Order of two Bloch levels at L in a hexagonal lattice with space group P6/mmm

A particle in the infinite continuum has H = −∇² + V, with

V = C₁ − 0.8 C₂
C₁ = cos z
C₂ = [cos x + cos y + cos(x − y)] cos z

The coordinates are the phases bᵢ·r of the cell's reciprocal basis, so ∇² = ∂x² + ∂x∂y + ∂y² + 1.5∂z², with energies in units of ħ²b₁²/2m. Reciprocal vectors G = (h, j, l) have integer entries, and |G|² = h² + hj + j² + 1.5l².

At Bloch vector k = (1/2, 0, 1/2), sector A is even under (x, y, z) → (−x, −x + y, z), (x, y, −z) and (x, x − y, −z). Sector B is even under (x, x − y, −z), and odd under (−x, −x + y, z) and (−x, −x + y, −z). Bound their lowest levels, E_A and E_B, and Δ = E_B − E_A.

Bounds are rounded outwards (lower ones down, upper ones up), and each term in a sum's upper bound is rounded up. Percentages and bounds on Δ come from the printed numbers.

Term by term V ≥ −(1×1 + 0.8×3) = −3.4, and subdividing the cell proves V ≥ v = −2.21.

Sector A has symmetrized waves of kinetic energy 0.625, 1.125, 2.125, …, of which eight are needed.

function | kinetic energy t | mean square
f₁ = cos(x/2) cos(z/2) | 0.625 | 1/4
f₂ = cos(x/2 − y) cos(z/2) | 1.125 | 1/4
f₃ = cos(3x/2 − y) cos(z/2) + cos(x/2 + y) cos(z/2) | 2.125 | 1/2
f₄ = cos(3x/2) cos(z/2) | 2.625 | 1/4
f₅ = cos(x/2) cos(3z/2) | 3.625 | 1/4
f₆ = cos(x/2 − y) cos(3z/2) | 4.125 | 1/4
f₇ = cos(3x/2 − y) cos(3z/2) + cos(x/2 + y) cos(3z/2) | 5.125 | 1/2
f₈ = cos(3x/2) cos(3z/2) | 5.625 | 1/4

C₁f₁ = (1/2) f₁ + (1/2) f₅
C₂f₁ = (1/4) f₁ + (1/2) f₂ + (1/4) f₃ + (1/4) f₄ + (1/4) f₅ + (1/2) f₆ + (1/4) f₇ + (1/4) f₈
Vf₁ = 0.3 f₁ − 0.4 f₂ − 0.2 f₃ − 0.2 f₄ + 0.3 f₅ − 0.4 f₆ − 0.2 f₇ − 0.2 f₈

So f₁ has energy θ = 0.625 + 0.3 = 0.925, and squared couplings (after normalization) w₂ = 0.4² = 0.16, w₃ = 0.2²×2 = 0.08, w₄ = 0.2² = 0.04, w₅ = 0.3² = 0.09, w₆ = 0.4² = 0.16, w₇ = 0.2²×2 = 0.08 and w₈ = 0.2² = 0.04. W = V − v is nonnegative with mean 2.51 in f₁, so Cauchy–Schwarz gives W ≥ |Wf₁⟩⟨Wf₁|/⟨f₁, Wf₁⟩ (Aronszajn). This rank-one term lifts the lowest level of −∇² + v from −1.585 to at least E, for any E between that and the next level, −1.085, at which Σ w/(t + v − E) ≤ 2.51²/(E + 1.585) − 2.51. At E = −1.11 the left side is 0.16/0.025 + 0.08/1.025 + 0.04/1.525 + 0.09/2.525 + 0.16/3.025 + 0.08/4.025 + 0.04/4.525 ≤ 6.400 + 0.079 + 0.027 + 0.036 + 0.053 + 0.020 + 0.009 = 6.624 and the right is at least 10.753, so E_A ≥ −1.11. V averages 0.5 in f₂, so f₁ + u f₂ has energy (0.925 − 0.8 u + 1.625 u²)/(1 + u²), and u = 0.45 gives E_A ≤ 0.75.

Sector B starts at t = 0.625, 2.125, 2.625, …, of which six are needed.

function | t | mean square
g₁ = sin(x/2) cos(z/2) | 0.625 | 1/4
g₂ = sin(3x/2 − y) cos(z/2) + sin(x/2 + y) cos(z/2) | 2.125 | 1/2
g₃ = sin(3x/2) cos(z/2) | 2.625 | 1/4
g₄ = sin(x/2) cos(3z/2) | 3.625 | 1/4
g₅ = sin(3x/2 − y) cos(3z/2) + sin(x/2 + y) cos(3z/2) | 5.125 | 1/2
g₆ = sin(3x/2) cos(3z/2) | 5.625 | 1/4

C₁g₁ = (1/2) g₁ + (1/2) g₄
C₂g₁ = −(1/4) g₁ + (1/4) g₂ + (1/4) g₃ − (1/4) g₄ + (1/4) g₅ + (1/4) g₆
Vg₁ = 0.7 g₁ − 0.2 g₂ − 0.2 g₃ + 0.7 g₄ − 0.2 g₅ − 0.2 g₆

Here θ = 0.625 + 0.7 = 1.325, and w₂ = 0.2²×2 = 0.08, w₃ = 0.2² = 0.04, w₄ = 0.7² = 0.49, w₅ = 0.2²×2 = 0.08 and w₆ = 0.2² = 0.04. Now W has mean 2.91, and E = −0.12 lies between −1.585 and −0.085. The sum is 0.08/0.035 + 0.04/0.535 + 0.49/1.535 + 0.08/3.035 + 0.04/3.535 ≤ 2.286 + 0.075 + 0.320 + 0.027 + 0.012 = 2.720, against 2.91²/1.465 − 2.91 ≥ 2.87, so E_B ≥ −0.12. V averages 0 in g₄, so g₁ + u g₄ has energy (1.325 + 1.4 u + 3.625 u²)/(1 + u²), and u = −0.28 gives E_B ≤ 1.13.

So far −0.87 ≤ Δ ≤ 2.24, which leaves the order open. Now let P project on a sector's n functions of least kinetic energy, listed above or not. Ritz's upper bound ignores the rest. Schur's lower bound keeps the couplings to them, but lowers V to −2.21 among them. Aronszajn's lowers W = V + 2.21 ≥ 0 to WP(PWP)⁻¹PW, and also bounds the second level, which Temple's inequality needs.

sector | n | Ritz (upper) | Schur | Aronszajn | Temple | (upper − best lower)/splitting | time
A | 1 | 0.93 | −1.18 | −1.11 | no bound | 439% | 5 ms
A | 3 | 0.68 | 0.22 | 0.27 | −5.80 | 88% | 5 ms
A | 7 | 0.628 | 0.566 | 0.569 | 0.437 | 13% | 5 ms
A | 16 | 0.5944 | 0.5932 | 0.5932 | 0.5853 | 0.26% | 5 ms
A | 36 | 0.593503 | 0.593488 | 0.593488 | 0.593279 | 0.0032% | 9 ms
A | 82 | 0.59349026 | 0.59349022 | 0.59349022 | 0.59348939 | 8.6×10⁻⁶% | 18 ms
B | 1 | 1.33 | −0.16 | −0.12 | no bound | 312% | 5 ms
B | 3 | 1.24 | 0.64 | 0.73 | −1.60 | 110% | 5 ms
B | 7 | 1.073 | 1.048 | 1.049 | 1.000 | 5.2% | 5 ms
B | 17 | 1.0592 | 1.0577 | 1.0578 | 1.0503 | 0.30% | 5 ms
B | 38 | 1.058088 | 1.058054 | 1.058055 | 1.057655 | 0.0071% | 9 ms
B | 84 | 1.05805825 | 1.05805819 | 1.05805819 | 1.05805704 | 1.3×10⁻⁵% | 19 ms

Hence 0.46456793 ≤ Δ ≤ 0.46456803, and A is lower. Among all the levels at this k (uncertified), E_A is band 4 and E_B is band 6.

First-order perturbation theory gives Δ = 0.4. Second order gives 0.925 − 0.16/0.5 − 0.08/1.5 − 0.04/2 − 0.09/3 − 0.16/3.5 − 0.08/4.5 − 0.04/5 ≈ 0.43017 for A, which is provably too low, by about 35% of |Δ|. For B it gives 1.325 − 0.08/1.5 − 0.04/2 − 0.49/3 − 0.08/4.5 − 0.04/5 ≈ 1.06256, which is provably too high, by about 0.97% of |Δ|.

Against E_B ≈ 1.05806, at n = 7 the Ritz value, 1.07231, is 0.01425 too high and the Schur bound, 1.04828, is 0.00978 too low. The omitted part of the state has mean kinetic energy 6.7 and mean potential −0.2 (uncertified), where the bound assumes −2.21. Giving every omitted function the least of their kinetic energies, 5.625, makes the Schur bound 1.03368, which multiplies its error by 2.5. Using the floor −3.4 instead makes the Schur bound 1.02800, which multiplies its error by 3.1.